Pairing of 14 active neutrons in the orbits below ²⁰⁸Pb: quasi-spin bounds

Above a frozen core, the model keeps four levels (i13/2, p3/2, f5/2, p1/2) at ε = 0, 0.7, 1, 1.6 MeV, with room for 7, 2, 3, 1 time-reversed pairs. Of the 14 neutrons, two in f5/2 stay unpaired (seniority 2), and their fixed energy 2 is left out. With p_j pairs in level j, and S₊ = Σ S_j₊ creating a pair in any state,
H = 1.4 p₂ + 2 p₃ + 3.2 p₄ − G S₊S₋, G = 0.08 MeV.
Bound the lowest energy E in this sector.

Bounds are rounded outwards (lower ones down, upper ones up), and the terms that go into them to the safe side. Gaps come from the printed numbers, unless stated otherwise.

Blocking leaves Ω = 7, 2, 1, 1 places for 6 pairs. The levels are quasi-spins 7/2, 1, 1/2, 1/2, with S_j₊S_j₋ = p_j(Ω_j − p_j + 1). The Fermi sea p = (6, 0, 0, 0) gives E ≤ 0 − 0.08·(6·2) = −0.96. The total quasi-spin is ≤ 11/2, so its Casimir gives S₊S₋ ≤ 6·6 = 36 and E ≥ 0 − 0.08·36 = −2.88. The state φ that attains 36 fills each level to 6/11, and has energy (6/11)·8 − 2.88 ≤ 1.4837.

Schur complement. The state φ draws 6 of 11 places without replacement, so its energy variance is (6·5/10)·[18.16/11 − (8/11)²] ≤ 3.36596. Orthogonal to φ the quasi-spin is ≤ 9/2, so S₊S₋ ≤ 5·5 and H ≥ 0 − 0.08·25 = −2. With φ's energy rounded down, the lower root of (1.48363 − E)(−2 − E) = 3.36596 gives E ≥ −2.7880.

Pair vibrations (RPA). Close the lowest level, with seven pairs and energy 0. Let b = S_j₋/√Ω_j above and S_j₊/√Ω_j below. Then b†b is at most the number of excitations and [b, b†] ≤ 1, so Bogoliubov's sum of squares for true bosons, if stable, still bounds H from below. Give the bosons the coupling 0.069, and bound the other 0.011 of G by the Casimir. The modes solve
7/z + 2/(1.4 − z) + 1/(2 − z) + 1/(3.2 − z) = 1/0.069.
At z = 0.65628 the left side is at most 10.66618 + 2.68919 + 0.74421 + 0.39313 < 1/0.069, so this chemical potential is stable, and the root below that is ≤ 0.65628. Its shift from the closed level gives the zero-point energy, and the missing pair counts at the chemical potential, so E ≥ 0 − 0.65628 − (0.65628 − 0) − 0.011·36 ≥ −1.7086.

Two-level pieces. Write H as a sum of three pieces, each with one step of the spectrum and a share of G, so that E is at least the sum of their minima. With q pairs above level k, a piece is tridiagonal in q, for two quasi-spins that Perron–Frobenius makes maximal.
k | piece | quasi-spins | q | lowest ≥
1 | 1.4 q − 0.07984 S₊S₋ | 7/2, 2 | 0 to 4 | −1.29340
2 | 0.6 q − 0.00008 S₊S₋ | 9/2, 1 | 0 to 2 | −0.00193
3 | 1.2 q − 0.00008 S₊S₋ | 5, 1/2 | 0 to 1 | −0.00241
Piece 1 has diagonal (−0.95808, −0.11696, 1.04352, 2.52336, 4.32256) and off-diagonal −0.07984·(√48, √90, √96, √60). Shifted by 1.29340, its pivots are 0.335, 0.264, 0.164, 0.0740, 0.45 > 0.
Piece 2 has diagonal (−0.00192, 0.59784, 1.19792) and off-diagonal −0.00008·(√48, √50). Shifted by 0.00193, its pivots are 1.00×10⁻⁵, 0.569, 1.2 > 0.
Piece 3 has diagonal (−0.0024, 1.19752) and off-diagonal −0.00008·(√30). Shifted by 0.00241, its pivots are 1.00×10⁻⁵, 1.2 > 0.
Summing all three, E ≥ −1.2978.

Cauchy–Schwarz. With weights w = 0.7784, 0.1466, 0.0473, 0.0277 of sum 1, S₊S₋ ≤ Σ S_j₊S_j₋/w_j, so H ≥ Σ f_j(p_j) with convex f_j:
f₁ = −(0.08/0.7784) p(8 − p), increments −0.7194, −0.5139, −0.3083, −0.1028, 0.1028, 0.3083, 0.5139
f₂ = 1.4 p − (0.08/0.1466) p(3 − p), increments 0.3086, 1.4000
f₃ = 2 p − (0.08/0.0473) p(2 − p), increments 0.3087
f₄ = 3.2 p − (0.08/0.0277) p(2 − p), increments 0.3119
The 6 smallest increments end at 0.3083 (next: 0.3086) and give p = (6, 0, 0, 0), so E ≥ −1.2333 + 0 + 0 + 0 ≥ −1.2333.

The projected BCS state (S₁₊ + 0.17 S₂₊ + 0.11 S₃₊ + 0.07 S₄₊)⁶|blocked⟩/6! has a squared norm of about 8.64, the t⁶ coefficient of (1 + t)⁷ (1 + 0.0289 t)² (1 + 0.0121 t) (1 + 0.0049 t). It has ⟨p⟩ ≈ 5.80, 0.151, 0.0325, 0.0133 and, from unrounded values, Σ 2ε_j⟨p_j⟩ ≤ 0.31974 and ⟨S₊S₋⟩ ≥ 19.011949, so E ≤ 0.31974 − 0.08·19.011949 ≤ −1.20121. Barta's least and greatest local energies Hψ/ψ for a converged ψ > 0 (12 components, 9 ms) give −1.20317 ≤ E ≤ −1.20316, with ⟨p⟩ ≈ 5.80, 0.148, 0.0358, 0.0135. That upper bound is a gain of 0.24316 MeV on the sea, of which this projected state misses 0.80%.

The column G = 0.08 gives the gap from each lower bound above to −1.20316, as a share of that gain. The other two use their own gains, and retuned, unrounded bounds.
method | G = 0.02 | G = 0.08 | G = 0.32 | time
Casimir | 4003% | 690% | 81% | <1 ms
Schur | 8067% | 652% | 32% | <1 ms
bosons | 366% | 208% | 53% | 50 ms
two-level pieces | 31% | 39% | 7.2% | 20 ms
Cauchy–Schwarz | 0.30% | 12% | 69% | 50 ms